An electron in a hard sphere with a field gradient

In atomic units and without spin, H = ½p² + 9(2z² − x² − y²) in the continuum ball r < 1, with ψ = 0 at its wall. Enclose E, the lowest level with L_z = 0 and odd parity in z. Levels are counted within that sector.

Bounds are rounded outwards (lower ones and floors down, upper ones up). Gaps come from the printed numbers.

Split off U = 9(2z² − x² − y²), which is at least −9 in the ball. The rest separates, and local energies bound its first levels:
level | orbital | at least | with U = −9
1 | 2p | 10.09 | 1.09
2 | 4f | 24.41 | 15.41
3 | 3p | 29.83 | 20.83
4 | 6h | 43.76 | 34.76

Try f = r(1 − r)Y(1, 0), where Y(ℓ, m) are normalized spherical harmonics with Condon–Shortley signs.
  (2z² − x² − y²)Y(1, 0) = r²[(4/5)Y(1, 0) + (6√21/35)Y(3, 0)], and ⟨r²⟩ = 5/12.
With ⟨½p²⟩ = 21/2, E ≤ 10.5 + 3 ≤ 13.50, and the variance is 51.35. Temple's bound E ≥ ⟨H⟩ − variance/(ρ − ⟨H⟩) needs a floor ρ under level 2 but above ⟨H⟩, and 15.41 is one.

To raise it, replace U by sU − 9(1 − s), so that every level rises with s. A floor ρ for one level then stays valid at larger s. There, each negative root of (H − ρ)v = μ(H − ρ)²v in a basis gives a floor ρ + 1/μ for one of the levels below (Lehmann). With 56 polynomials, and each s chosen beforehand from their Ritz values:
s | floor used | new floors, from level 1 | seconds, given the matrices
1 | 34.76 for level 4 | 12.15, 25.95, 32.83 | 0.003
With ρ = 25.95 as the floor for level 2, the single function f gives E ≥ 13.500 − 51.35/12.45 ≥ 9.3. Four orthogonal functions, each normalized, do better:
function | row of H | row of H² | coefficient
r(1 − r)Y(1, 0) | 13.500, 4.105, 3.256, 0 | 233.600, 317.275, 156.867, 62.627 | 100
r(1 − r)(r − 5/8)Y(1, 0) | 4.105, 35.547, 2.522, 2.423 | 317.275, 1851.323, 223.608, 338.711 | −19
r³(1 − r)Y(3, 0) | 3.256, 2.522, 30.269, 12.273 | 156.867, 223.608, 1347.666, 2233.335 | −11
r³(1 − r)(r − 3/4)Y(3, 0) | 0, 2.423, 12.273, 69.567 | 62.627, 338.711, 2233.335, 9031.553 | 3
That mixture has ⟨H⟩ ≈ 129326.875/10491 ≈ 12.327, ⟨H²⟩ ≈ 1642957.946/10491 ≈ 156.606 and variance 4.65, so 11.98 ≤ E ≤ 12.33.

Lehmann's lower bound is Temple's for the best mixture. Here it and Ritz's upper bound use polynomials in r, x, y and z that vanish at the wall, and Δ ≈ 13.8 is the distance to level 2.
degree | functions | Lehmann from 15.41 | Lehmann from 25.95 | Ritz | gap/Δ | seconds, given the matrices
2 | 1 | −14 | 9.3 | 13.6 | 0.31 | 0.003
3 | 2 | 8.7 | 11.95 | 12.77 | 0.059 | 0.003
4 | 4 | 10.2 | 12.02 | 12.29 | 0.020 | 0.003
5 | 6 | 12.01 | 12.152 | 12.170 | 0.0013 | 0.003
6 | 9 | 12.05 | 12.1527 | 12.1586 | 4.3e-4 | 0.004
8 | 16 | 12.1529 | 12.15451 | 12.15465 | 1.0e-5 | 0.004
10 | 25 | 12.154594 | 12.1546024 | 12.1546047 | 1.7e-7 | 0.004

The best function has ⟨2z² − x² − y²⟩ ≈ 0.163 (f has 0.333), and its largest weights are 0.9616 on Y(1, 0), 0.0379 on Y(3, 0), 4.1e-4 on Y(5, 0) and 1.9e-6 on Y(7, 0) (uncertified).

Scaling the applied field:
factor | steps in s | level 2's floor before | after | lower | upper
0.1 | 0 | 23.51 | 23.51 | 10.3582 | 10.3583
0.3 | 1 | 21.71 | 25.04 | 10.8441 | 10.8442
0.7 | 1 | 18.11 | 25.64 | 11.6641 | 11.6642
1 | 1 | 15.41 | 25.95 | 12.1546 | 12.1547
1.3 | 2 | 12.71 | 26.17 | 12.5457 | 12.5458